An electron in a layer with image forces, a magnetic field and a Robin wall: local-energy bounds

In effective atomic units, H = −½ d²/dz² − 0.25/z + 0.00125z² acts in the 1D continuum region 0 < z < 10, with ψ = 0 at z = 0 and ∂ψ/∂z = −0.25ψ at z = 10. The 1/z term is the attraction to an image charge. A magnetic field B = 0.05 lies in the plane of the walls, and the momentum along them centres its parabola at z = 0. Bound E, the second level, from both sides.

Bounds are rounded outwards (lower ones down, upper ones up). Gaps come from the printed numbers.

Put z = 10x and write ψ = f(x). On 0 < x < 1,
  Hf = [−x f″ − (5 − 25x³)f]/(200x).
The boundary conditions are f(0) = 0 and f′(1) = −(5/2)f(1). Any such f with one simple node and a bounded local energy e = Hf/f is the second eigenfunction of H − e, with eigenvalue 0, so E lies between the extremes of e. The node is put at x = 3/7. For e to stay finite, f needs f″(0) = −5f′(0) and f″(3/7) = 0.

The simplest choice is f = 6210x − 15525x² − 13353x³ + 47481x⁴ − 24941x⁵ = x(3 − 7x)(2070 − 345x − 5256x² + 3563x³). Then e = (52581 − 44980x + 33935x² − 8625x³ − 131400x⁴ + 89075x⁵)/(414000 − 69000x − 1051200x² + 712600x³), which is least at x = 1 and greatest near x = 0.74, so −1.48 ≤ E ≤ 0.20.

Degree 6 allows:
  f = x(3 − 7x)(468 − 78x − 1607x² + 1872x³ − 623x⁴) = 1404x − 3510x² − 4275x³ + 16865x⁴ − 14973x⁵ + 4361x⁶,
  f′ = 1404 − 7020x − 12825x² + 67460x³ − 74865x⁴ + 26166x⁵,
  f″ = −7020 − 25650x + 202380x² − 299460x³ + 130830x⁴,
  200x·Hf = 43200x² − 181005x³ + 250235x⁴ − 143715x⁵ − 128680x⁶ + 421625x⁷ − 374325x⁸ + 109025x⁹,
  e = (2880 − 5347x + 4206x² + 233x³ − 8035x⁴ + 9360x⁵ − 3115x⁶)/(18720 − 3120x − 64280x² + 74880x³ − 24920x⁴).
Expand both polynomials in x^j(1 − x)^(6 − j):
j | numerator | denominator | ratio
0 | 2880 | 18720 | 0.1538
1 | 11933 | 109200 | 0.1093
2 | 20671 | 200920 | 0.1029
3 | 21187 | 160960 | 0.1316
4 | 7630 | 63640 | 0.1199
5 | 1358 | 14400 | 0.0943
6 | 182 | 1280 | 0.1422
The denominators are positive, so f has no other zero and e is a weighted mean of the ratios. Rows 5 and 0, rounded outwards, prove 0.0943 ≤ E ≤ 0.1539. Subdivision sharpens that to 0.1151 ≤ E ≤ 0.1539, with e least near x = 0.42.

Degree 8 does better:
  f = x(3 − 7x)(468 − 78x − 1194x² + 121x³ + 2218x⁴ − 2081x⁵ + 578x⁶) = 1404x − 3510x² − 3036x³ + 8721x⁴ + 5807x⁵ − 21769x⁶ + 16301x⁷ − 4046x⁸,
  f′ = 1404 − 7020x − 9108x² + 34884x³ + 29035x⁴ − 130614x⁵ + 114107x⁶ − 32368x⁷,
  f″ = −7020 − 18216x + 104652x² + 116140x³ − 653070x⁴ + 684642x⁵ − 226576x⁶,
  200x·Hf = 35766x² − 89472x³ − 124645x⁴ + 536285x⁵ − 651697x⁶ + 363096x⁷ + 165405x⁸ − 544225x⁹ + 407525x¹⁰ − 101150x¹¹,
  e = (11922 − 2006x − 46229x² + 70894x³ − 51813x⁴ + 135x⁵ + 55450x⁶ − 52025x⁷ + 14450x⁸)/(93600 − 15600x − 238800x² + 24200x³ + 443600x⁴ − 416200x⁵ + 115600x⁶).
Expand both polynomials in x^j(1 − x)^(8 − j):
j | numerator | denominator | ratio
0 | 11922 | 93600 | 0.1274
1 | 93370 | 733200 | 0.1273
2 | 273545 | 2272800 | 0.1204
3 | 419026 | 3505400 | 0.1195
4 | 373552 | 2988600 | 0.1250
5 | 174665 | 1519800 | 0.1149
6 | 52172 | 481800 | 0.1083
7 | 10458 | 84800 | 0.1233
8 | 778 | 6400 | 0.1216
Rows 6 and 0, rounded outwards, prove 0.1082 ≤ E ≤ 0.1274. Subdivision sharpens that to 0.1165 ≤ E ≤ 0.1274, with e least near x = 0.80.

The next level is Δ ≈ 0.179 higher. Polynomials that share a numerical solution's node, near x = 0.4338, are fitted to flatten e about its energy. Checked exactly, they give:
degree | lower | upper | gap/Δ | seconds
7 | 0.108 | 0.132 | 0.13 | 0.01
9 | 0.11942 | 0.12031 | 0.0050 | 0.02
11 | 0.119833 | 0.119871 | 2.1e-4 | 0.03
13 | 0.1198518 | 0.1198529 | 6.1e-6 | 0.04
16 | 0.1198523793 | 0.1198523864 | 4.0e-8 | 0.07

At E ≈ 0.11985 the eigenfunction's series begins x − 2.5x² − 1.91x³ + 5.79x⁴ + 2.09x⁵, and f/1404 begins x − 2.5x² − 2.16x³ + 6.21x⁴ + 4.14x⁵. The printed f of degree 8 has ⟨z⟩ ≈ 6.253, against 6.231 for the eigenfunction (both uncertified). Its bounds are 0.061 Δ apart, while its mean energy is only 8.5e-5 Δ below E (from unrounded values). With the node held at 3/7, the fit of degree 16 gives only 0.1174 ≤ E ≤ 0.1262, a gap of 0.049 Δ.

Local-energy bounds on the same level as the outer wall moves:
outer wall's z | lower | upper
7 | 0.18448 | 0.18449
9 | 0.12926 | 0.12927
10 | 0.11985 | 0.11986
13 | 0.11696 | 0.11697